A sum of squares for the cluster model in a field on a graph of six sites and nine bonds

Each site has a spin ½ with Pauli matrices X, Y, Z, and a string is a product of these. Enclose the lowest eigenvalue E₀ of
  (a) H = −X₁Z₂Z₃Z₄ − Z₁X₂Z₃Z₄ − Z₁Z₂X₃Z₄ − 2Z₁Z₂Z₃X₄Z₅Z₆ − Z₄X₅Z₆ − Z₄Z₅X₆ − 3X₁ − 3X₂ − 3X₃ − X₄ − X₅ − X₆
  (b) H = −X₁Z₂Z₃Z₄ − 2Z₁X₂Z₃Z₄ − Z₁Z₂X₃Z₄ − 2Z₁Z₂Z₃X₄Z₅Z₆ − 3Z₄X₅Z₆ − 3Z₄Z₅X₆ − 3X₁ − X₂ − 3X₃ − 3X₄ − 3X₅ − 3X₆

Bounds are rounded outwards (lower ones down, upper ones up). Unless stated otherwise, percentages come from the rounded numbers as printed.

(a) Giving each term its own lowest eigenvalue, E₀ ≥ −19. The aim is to write the energy as a constant plus squares A†A, whose means cannot be negative. H is unchanged by the site permutations (1 2 3), (1 2) and (5 6). Average the ground state over the group that these generate, and write ≃ between operators that then have equal means. Then H ≃ −3Z₁Z₂X₃Z₄ − 2Z₁Z₂Z₃X₄Z₅Z₆ − 2Z₄Z₅X₆ − 9X₁ − X₄ − 2X₅. In A†A, two strings with real coefficients leave a cross term only if they commute, and a relative factor i reverses that. Take
  A₁ = 3Z₁X₂Z₃Z₄ − Z₁Z₂X₃Z₄ − 3Z₁Z₃Z₄
    A₁² = 19 − 6Y₂Y₃ − 18X₂ ≃ 19 − 6Y₁Y₂ − 18X₁
  A₂ = 11Z₁Z₂Z₃X₄Z₅Z₆ − 3X₁ − iX₁Y₂Z₃Z₄ − Y₂Y₄Z₅Z₆ − 3Y₃Y₄Z₅Z₆ − 10iY₁Z₂Z₃X₄Z₅Z₆
    A₂†A₂ = 241 − 22Y₁X₂Y₄Z₅Z₆ − 22Z₁X₂Z₃Z₄ − 66Z₁Z₂X₃Z₄ − 220X₁ + 6X₁Y₂Y₄Z₅Z₆ + 18X₁Y₃Y₄Z₅Z₆ − 60Z₁Z₂Z₃X₄Z₅Z₆ − 2X₁Z₃X₄Z₅Z₆ + 6Y₂Y₃ ≃ 241 + 2Y₁X₂Y₄Z₅Z₆ − 88Z₁Z₂X₃Z₄ − 220X₁ − 60Z₁Z₂Z₃X₄Z₅Z₆ − 2Z₁X₂X₄Z₅Z₆ + 6Y₁Y₂
  A₃ = Z₅ + 2iY₄ − 2Z₄X₆
    A₃†A₃ = 9 − 4Z₄Z₅X₆ − 8X₄X₆ ≃ 9 − 4Z₄Z₅X₆ − 8X₄X₅
  A₄ = 7 − 4Z₄X₅Z₆ − 2X₄ − 4X₆
    A₄² = 85 − 56Z₄X₅Z₆ − 28X₄ − 56X₆ + 16X₄X₆ ≃ 85 − 56Z₄Z₅X₆ − 28X₄ − 56X₅ + 16X₄X₅
Let W = A₁² + A₂†A₂ + A₃†A₃ + A₄², and compare it with the energy term by term:
operator | coefficient in W | in 30H
Z₁Z₂X₃Z₄ | −88 | −90
Z₁Z₂Z₃X₄Z₅Z₆ | −60 | −60
Z₄Z₅X₆ | −4 − 56 = −60 | −60
X₁ | −18 − 220 = −238 | −270
X₄ | −28 | −30
X₅ | −56 | −60
Y₁Y₂ | −6 + 6 = 0 | 0
Y₁X₂Y₄Z₅Z₆ | 2 | 0
Z₁X₂X₄Z₅Z₆ | −2 | 0
X₄X₅ | −8 + 16 = 8 | 0
1 | 19 + 241 + 9 + 85 = 354 | 0
So 30H ≃ W − 354 − 2Z₁Z₂X₃Z₄ − 32X₁ − 2X₄ − 4X₅ − 2Y₁X₂Y₄Z₅Z₆ + 2Z₁X₂X₄Z₅Z₆ − 8X₄X₅. As ⟨W⟩ ≥ 0 and no string's mean exceeds 1 in size, E₀ ≥ (−354 − 2 − 32 − 2 − 4 − 2 − 2 − 8)/30 = −203/15 ≥ −13.5334.

For an upper bound, start from the state with X₁ = X₂ = X₃ = X₄ = X₅ = X₆ = 1. With c = cos θ and s = sin θ, U = exp(iθG/2) has U†PU = cP + i·sPG if P anticommutes with G. Apply U in turn for
  G = Y₄Z₅X₆, c₁ = 15/17, s₁ = 8/17
  G = Z₄X₅Y₆, c₂ = 15/17, s₂ = 8/17
  G = Y₁Z₂Z₃X₄Z₅Z₆, c₃ = 40/41, s₃ = 9/41
Only products of the fixed strings have nonzero means in the starting state, so ⟨X₁Z₂Z₃Z₄⟩ = ⟨Z₁X₂Z₃Z₄⟩ = ⟨Z₁Z₂X₃Z₄⟩ = 0, ⟨Z₁Z₂Z₃X₄Z₅Z₆⟩ = s₃ = 9/41, ⟨Z₄X₅Z₆⟩ = s₂ = 8/17, ⟨Z₄Z₅X₆⟩ = s₁ = 8/17, ⟨X₁⟩ = ⟨X₂⟩ = ⟨X₃⟩ = c₃ = 40/41, ⟨X₄⟩ = c₁c₂ = 225/289, ⟨X₅⟩ = c₁c₃ = 600/697, ⟨X₆⟩ = c₂c₃ = 600/697. This gives ⟨H⟩ = −2·(9/41) − 8/17 − 8/17 − 3·(40/41) − 3·(40/41) − 3·(40/41) − 225/289 − 600/697 − 600/697 = −3659/289 ≤ −12.6608.

Hence −13.5334 ≤ E₀ ≤ −12.6608, a gap of 6.9% of the trial energy's depth below the spectrum's mean (at 0). Numerically (uncertified) E₀ ≈ −12.9204, so the lower bound has 70% of the slack. Of the unrounded lower bound's slack in the ground state, in shares rounded to add up, the squares in turn hold 8%, 26%, 3%, 11%, and the leftover terms 52%.

(b) Term by term, E₀ ≥ −28. H is unchanged by the site permutations (1 3) and (5 6). Average the ground state over the group that these generate, and write ≃ between operators that then have equal means. Then H ≃ −2Z₁Z₂X₃Z₄ − 2Z₁X₂Z₃Z₄ − 2Z₁Z₂Z₃X₄Z₅Z₆ − 6Z₄Z₅X₆ − 6X₁ − X₂ − 3X₄ − 6X₅. Take
  A₁ = 6Z₁Z₂Z₃X₄Z₅Z₆ − 2X₄ − 5Y₃Y₄Z₅Z₆ − 5iZ₁Y₂Z₃X₄Z₅Z₆
    A₁†A₁ = 90 − 24Z₁Z₂Z₃Z₅Z₆ − 60Z₁Z₂X₃Z₄ − 60X₂
  A₂ = 2 − 5X₄ + 2X₅ − 2iY₄X₅Z₆
    A₂†A₂ = 37 − 20X₄ + 8X₅ − 20X₄X₅ − 20Z₄X₅Z₆ ≃ 37 − 20X₄ + 8X₅ − 20X₄X₅ − 20Z₄Z₅X₆
  A₃ = 10Z₄ − 2iY₄ − 6Z₄X₆ − 5X₅Z₆ − 2iZ₁Z₂Z₃Y₄Z₅Z₆
    A₃†A₃ = 169 − 40X₄ − 120X₆ − 100Z₄X₅Z₆ − 40Z₁Z₂Z₃X₄Z₅Z₆ + 24X₄X₆ + 8Z₁Z₂Z₃Z₅Z₆ + 20Z₁Z₂Z₃Y₄Y₅ ≃ 169 − 40X₄ − 120X₅ − 100Z₄Z₅X₆ − 40Z₁Z₂Z₃X₄Z₅Z₆ + 24X₄X₅ + 8Z₁Z₂Z₃Z₅Z₆ + 20Z₁Z₂Z₃Y₄Y₅
  A₄ = 6 − 2Z₁X₂Z₃Z₄ − 6X₃ + Z₁Z₂Z₄ − Z₂Z₃Z₄ − Z₁Z₂Z₃Y₄Y₅
    A₄² = 79 − 24Z₁X₂Z₃Z₄ − 72X₃ + 12Z₁Z₂Z₄ − 12Z₂Z₃Z₄ − 12Z₁Z₂Z₃Y₄Y₅ − 4Y₂X₄Y₅ − 12Z₁Z₂X₃Z₄ − 2Z₁Z₃ ≃ 79 − 24Z₁X₂Z₃Z₄ − 72X₁ − 12Z₁Z₂Z₃Y₄Y₅ − 4Y₂X₄Y₅ − 12Z₁Z₂X₃Z₄ − 2Z₁Z₃
Let W = A₁†A₁ + 3A₂†A₂ + 3A₃†A₃ + 5A₄²:
operator | in W | in 60H
Z₁Z₂X₃Z₄ | −60 + 5·(−12) = −120 | −120
Z₁X₂Z₃Z₄ | 5·(−24) = −120 | −120
Z₁Z₂Z₃X₄Z₅Z₆ | 3·(−40) = −120 | −120
Z₄Z₅X₆ | 3·(−20) + 3·(−100) = −360 | −360
X₁ | 5·(−72) = −360 | −360
X₂ | −60 | −60
X₄ | 3·(−20) + 3·(−40) = −180 | −180
X₅ | 3·8 + 3·(−120) = −336 | −360
Z₁Z₂Z₃Z₅Z₆ | −24 + 3·8 = 0 | 0
X₄X₅ | 3·(−20) + 3·24 = 12 | 0
Z₁Z₂Z₃Y₄Y₅ | 3·20 + 5·(−12) = 0 | 0
Y₂X₄Y₅ | 5·(−4) = −20 | 0
Z₁Z₃ | 5·(−2) = −10 | 0
1 | 90 + 3·37 + 3·169 + 5·79 = 1103 | 0
So 60H ≃ W − 1103 − 24X₅ − 12X₄X₅ + 20Y₂X₄Y₅ + 10Z₁Z₃. Thus E₀ ≥ (−1103 − 24 − 12 − 20 − 10)/60 = −1169/60 ≥ −19.4834.

For an upper bound, start from the state with X₁ = X₂ = X₃ = X₄ = X₅ = X₆ = 1. Apply U in turn for
  G = Y₄Z₅X₆, c₁ = 15/17, s₁ = 8/17
  G = Z₄X₅Y₆, c₂ = 15/17, s₂ = 8/17
  G = Y₁X₂Z₃Z₄, c₃ = 40/41, s₃ = 9/41
Then ⟨X₁Z₂Z₃Z₄⟩ = ⟨Z₁Z₂X₃Z₄⟩ = ⟨Z₁Z₂Z₃X₄Z₅Z₆⟩ = 0, ⟨Z₁X₂Z₃Z₄⟩ = s₃ = 9/41, ⟨Z₄X₅Z₆⟩ = s₂ = 8/17, ⟨Z₄Z₅X₆⟩ = s₁ = 8/17, ⟨X₁⟩ = ⟨X₃⟩ = c₃ = 40/41, ⟨X₂⟩ = 1, ⟨X₄⟩ = c₁c₂c₃ = 9000/11849, ⟨X₅⟩ = c₁ = 15/17, ⟨X₆⟩ = c₂ = 15/17. This gives ⟨H⟩ = −2·(9/41) − 3·(8/17) − 3·(8/17) − 3·(40/41) − 1 − 3·(40/41) − 3·(9000/11849) − 3·(15/17) − 3·(15/17) ≤ −17.6890.

Hence −19.4834 ≤ E₀ ≤ −17.6890, a gap of 10% of the trial energy's depth below the spectrum's mean (at 0). Numerically E₀ ≈ −18.1112, so the lower bound has 76% of the slack. The squares hold 23%, 12%, 11%, 13%, and the leftover terms 41%.